The saturation field of the Hubbard model on the two-leg ladder with flux π

Spin-½ electrons move on an infinite one-dimensional lattice with sites A and B in each cell. Each cell's bonds, with the far end's cell offset in brackets, are of two types:
  α: A–A(1), with t = 1; B–B(1), with t = −1
  β (rungs): A–B, with t = 1
Each site has three bonds.

  H = −Σ_bonds t T_ij + Σ_sites (U/2) q_i²,

with T_ij = Σ_σ (c†_iσ c_jσ + h.c.) and q_i = n_i − 1. Here U = 8. There is n = 1 electron per site. A field adds −ω times the total Sᶻ. What is the least ω = ω_c at which the state with all spins up is a ground state?

Bounds are rounded outwards (lower ones down, upper ones up), and Lanczos's values of Δ up; a tiny safety margin can shift even round values. Percentages come from the printed bounds.

A lower bound on ω_c. The polarized state cannot hop, and is an eigenstate of H with energy 0 per site. If one flipped spin changes H by Δ, a dilute gas of them wins for ω < −Δ. Apply S⁻_A − S⁻_B, summed over the cells R with phase exp(ikR) at k = π. Lanczos's recursion from this state has the diagonal elements 0, 8, 8, 8, 8 and squared couplings 12, 8/3, 28/3, 12/7. Two vectors give Δ = 4 − √(16 + 12) ≤ −1.2915, and further ones −1.3272, −1.3316 and −1.3317.
A larger basis has every configuration, up to translation, that H reaches in a few steps from a flip within one site. With 96 of them, the lowest Δ is about −0.531 at k = 0, −0.584 at π/6, −0.730 at π/3, −0.931 at π/2, −1.132 at 2π/3, −1.278 at 5π/6 and −1.332 at π. At k = π the proved bounds are:
steps | configurations | ω_c is at least
1 | 8 | 1.2915
2 | 16 | 1.3278
3 | 24 | 1.3316
4 | 32 | 1.3317
Going on to 96 configurations adds nothing at this precision.
The flip can also fall apart. A hole at k = 0 changes H by at most 1.7640, and a distant down electron at k = 0 by at most 1.7640, which together prove nothing.

An upper bound. Spread the terms of one cell of H − ωSᶻ over equivalent places in a cluster operator h, or in several (I, II, …). The whole is then a positive sum of symmetric copies of these, so if all spins up is lowest in each, it is an exact ground state. The table has the least ω for which this was proved, with each type of term's total shared equally and with the shares optimized. In equal sharing, each of several clusters counts once for every symmetric copy that it has per cell. All sites are equivalent. Symmetries may change signs of c, so within a type a hopping on a bond of opposite t counts with a minus sign. Sites are named by position, so B1 is site B of cell 1.
row | sites | bonds | equal weights | optimized | excess over 1.3317 | seconds
(a) | A0 B0; A0 A1 | 1β; 1α | 3.212 | 3.212 | 141% | <0.1
(b) | A0 B0 A1 | 1α 1β | 3.513 | 2.436 | 83% | <0.1
(c) | A0 B0 A1 B1 | 2α 2β | 2.001 | 2.001 | 50% | <0.1
(d) | A0 A1 B1 A2 | 2α 1β | 3.255 | 2.001 | 50% | 0.1
(e) | A0 B0 A1 B1 A2 | 3α 2β | 2.168 | 1.654 | 24% | 0.3
(f) | A0 B0 A1 B1 A2 B2 | 4α 3β | 1.852 | 1.513 | 14% | 0.6
(g) | A0 B0 A1 B1 A2 B2 A3 | 5α 3β | 1.905 | 1.449 | 8.8% | 3

Row (a), with sites numbered from 1 as listed, has bonds β 12 in I and α 12 in II. At ω = 3.22, take
  h on I = −T_12 + 2.667(q_1² + q_2²)/2 − 2.147(Sᶻ_1 + Sᶻ_2)/2.
  h on II = −2 T_12 + 5.333(q_1² + q_2²)/2 − 4.293(Sᶻ_1 + Sᶻ_2)/2.
All spins up has −1.0735 and −2.1465. With Sᶻ lower by ½, 1, 3/2, … the lowest levels exceed that by about 0.87, 0.003, 1.94, 2.15 on I; 1.74, 0.006, 3.89, 4.29 on II. So ω_c ≤ 3.22. The table's 3.212 has a separate certificate, not shown, with less rounded coefficients.

Row (b) has bonds α 13, β 12. At ω = 2.44, take
  h = −2 T_13 − T_12 + 6.068 q_1² − 0.199 q_2² + 2.131 q_3² − 2.439 Sᶻ_1 − 0.737 Sᶻ_2 − 1.704 Sᶻ_3.
All spins up has −2.44. The levels exceed that by about 0.001, 0.003, 0.34, 0.84, 4.05, 4.88. So ω_c ≤ 2.44. The table's 2.436 has a separate certificate.

Row (e) has bonds α 13 24 35, β 12 34. At ω = 1.66, take
  h = −1.052 T_13 + 0.319 T_24 − 0.629 T_35 − 0.279 T_12 − 0.721 T_34 + 1.651 q_1² − 0.069 q_2² + 5.17 q_3² + 1.343 q_4² − 0.095 q_5² − 0.764 Sᶻ_1 − 0.37 Sᶻ_2 − 1.289 Sᶻ_3 − 0.544 Sᶻ_4 − 0.353 Sᶻ_5.
All spins up has −1.66. The levels exceed that by about 0.002, 0.003, 0.03, 0.06, 0.23, 0.47, 0.91, 1.29, 2.94, 3.32. So ω_c ≤ 1.66. The table's 1.654 has a separate certificate.

Row (f) has bonds α 13 24 35 46, β 12 34 56. At ω = 1.52, take
  h = −(T_13 + T_35)/2 + (T_24 + T_46)/2 − 0.275(T_12 + T_56)/2 − 0.725 T_34 + 0.758(q_1² + q_5²)/2 + 0.759(q_2² + q_6²)/2 + 3.241 q_3² + 3.242 q_4² − 0.673(Sᶻ_1 + Sᶻ_5)/2 − 0.673(Sᶻ_2 + Sᶻ_6)/2 − 0.847 Sᶻ_3 − 0.847 Sᶻ_4.
All spins up has −1.52. The levels exceed that by about 0.29, 0.002, 0.35, 0.07, 0.38, 0.25, 0.64, 0.63, 1.51, 1.60, 2.97, 3.04. So ω_c ≤ 1.52. The table's 1.513 has a separate certificate.

Row (g) is best, and equal weights reach only 1.852. Result: 1.3317 ≤ ω_c ≤ 1.449. So no larger complex can lie more than 0.1173 per flip below the best of the trial states. The upper bound comes from row (g), by a separate certificate that is not shown.